Bounds on the magnetization curve of the spin-1/2 Heisenberg antiferromagnet on the Cairo pentagonal lattice, J = (1/3, 1)

Spins 1/2 sit on the infinite Cairo pentagonal lattice (the dual of the tiling 3².4.3.4). Its 2D cell has six sites (A1, A2, B1 to B4), and B2(0,−1) is B2 shifted by (0,−1) cells. Each cell's ten bonds form two symmetry classes:
class 1, J₁ = 1/3: A1–B1, A1–B2(0,−1), A1–B3, A1–B4, A2–B1(1,0), A2–B2, A2–B3, A2–B4(1,1) (making a connected net)
class 2, J₂ = 1: B1–B2, B3–B4(1,0) (making dimers)
H = Σ J Sᵢ·Sⱼ − h Σ Sᶻᵢ counts each bond once, with ħ = 1. Bound the ground-state energy per site e at every h ≥ 0, and the field h* at which all spins become polarized.

Decimal bounds and ranges are rounded outwards (lower ends down, upper ends up), the cone's coefficient of sin²θ up and its highest h down. Gaps come from the rounded bounds.

Let c₁, c₂ be the mean of ⟨S·S⟩ over each class, and m that of ⟨Sᶻ⟩, which by site letter is m = (1/3)m(A) + (2/3)m(B). Then e = (4/9)c₁ + (1/3)c₂ − hm. A piece with total spin T has Tᶻ ≤ T, so any rising line under its levels, plotted against T, is an operator inequality in Tᶻ. Averaged over the piece's symmetry copies, it holds for these means in any state. S₁, S₂, … are a piece's spins as listed, and a sum of spins shares its letter with its quantum number.

The bond A1–B1 has levels −3/4, 1/4 at T = 0, 1, so c₁ ≥ max[−3/4, m(A) + m(B) − 3/4].
The bond B1–B2 likewise gives c₂ ≥ max[−3/4, 2m(B) − 3/4].
(a) On the three-arm star {B1, A1, B2, A2(−1,0)}, K = S₂+S₃+S₄ and T = S₁+K give S₁·K = (1/2)T(T+1) − (1/2)K(K+1) − 3/8. Its lowest level for each T is −3/4, −5/4, 3/4 at T = 0, 1, 2, and Tᶻ averages to 2m(A) + 2m(B). So
  2c₁ + c₂ ≥ max[−5/4, 4m(A) + 4m(B) − 13/4].

Minimizing e under these, with c₁ ≤ 1/4, c₂ ≤ 1/4, |m(A)| ≤ 1/2 and |m(B)| ≤ 1/2, gives a broken line:
h | optimal c₁, c₂ | optimal m(A), m(B) | e ≥
0 to 5/3 | −1/4, −3/4 | 1/2, 0 | −13/36 − (1/6)h
above 5/3 | 1/4, 1/4 | 1/2, 1/2 | 7/36 − (1/2)h
As e is concave in h, and its slope is at least −1/2, only the corners need proof, each by a positive combination of the inequalities:
  h = 0: e = (1/9)c₂ + (2/9)(2c₁ + c₂) ≥ −1/12 − 5/18 = −13/36
  h = 5/3: e = (1/9)(−m(A)) + (4/9)(c₁ − m(A) − m(B)) + (1/3)(c₂ − 2m(B)) ≥ −1/18 − 1/3 − 1/4 = −23/36

Trial states give upper bounds. In the cone state the spins have azimuth 0° at A1, 90° at A2, 135° at B1, 315° at B2, 225° at B3, 225° at B4, advancing by 180° and 180° per cell along the axes, and one polar angle θ. So e ≤ −0.1619 sin²θ + (7/36) cos²θ − (1/2)h cos θ, which is least at cos θ ≈ 0.7016 h, up to 1.
State 1 has each class-2 bond at its lowest level with T = Tᶻ = 0, and the other spins up: c₁ = 0, c₂ = −3/4 and m = 1/6, so e ≤ −1/4 − (1/6)h.
State 2 has all spins up: c₁ = 1/4, c₂ = 1/4 and m = 1/2, so e ≤ 7/36 − (1/2)h.

The pieces are added one at a time below. Gaps are relative to 0.250, the size of the trial energy at h = 0. The last column is what the inequalities allow once e is at most the trial energy, before that is rounded.
h | e ≥ from bonds | with (a) | e ≤ | gap | m over its saturated value
0 | −0.584 | −0.362 | −0.250 (state 1) | 45% | ≤ 0.47
0.25 | −0.584 | −0.403 | −0.291 (state 1) | 45% | ≤ 0.50
0.5 | −0.584 | −0.445 | −0.333 (state 1) | 45% | ≤ 0.53
0.75 | −0.584 | −0.487 | −0.375 (state 1) | 45% | 0.03 to 0.58
1 | −0.584 | −0.528 | −0.416 (state 1) | 45% | 0.11 to 0.67
1.25 | −0.584 | −0.570 | −0.458 (state 1) | 45% | 0.15 to 0.87
1.5 | −0.612 | −0.612 | −0.555 (state 2) | 23% | 0.25 to 1.00

Above h = 5/3 the lower bound equals the polarized state's energy, so h* ≤ 5/3. The cone is lower than that state up to h = 1.425. Small tilts εu, with u = 2, −2, −5, 5, 0, 0 on A1, A2, B1, B2, B3, B4 and reversed with each step along the first or second axis, do better. As Σ(uᵢ − uⱼ)² is 212 and 100 by class, they change a cell's energy by ε²/2 times hΣSᵢuᵢ² − ΣJSᵢSⱼ(uᵢ − uⱼ)² = 29h − 128/3, which is negative for h < 128/87. So 1.471 ≤ h* ≤ 1.667.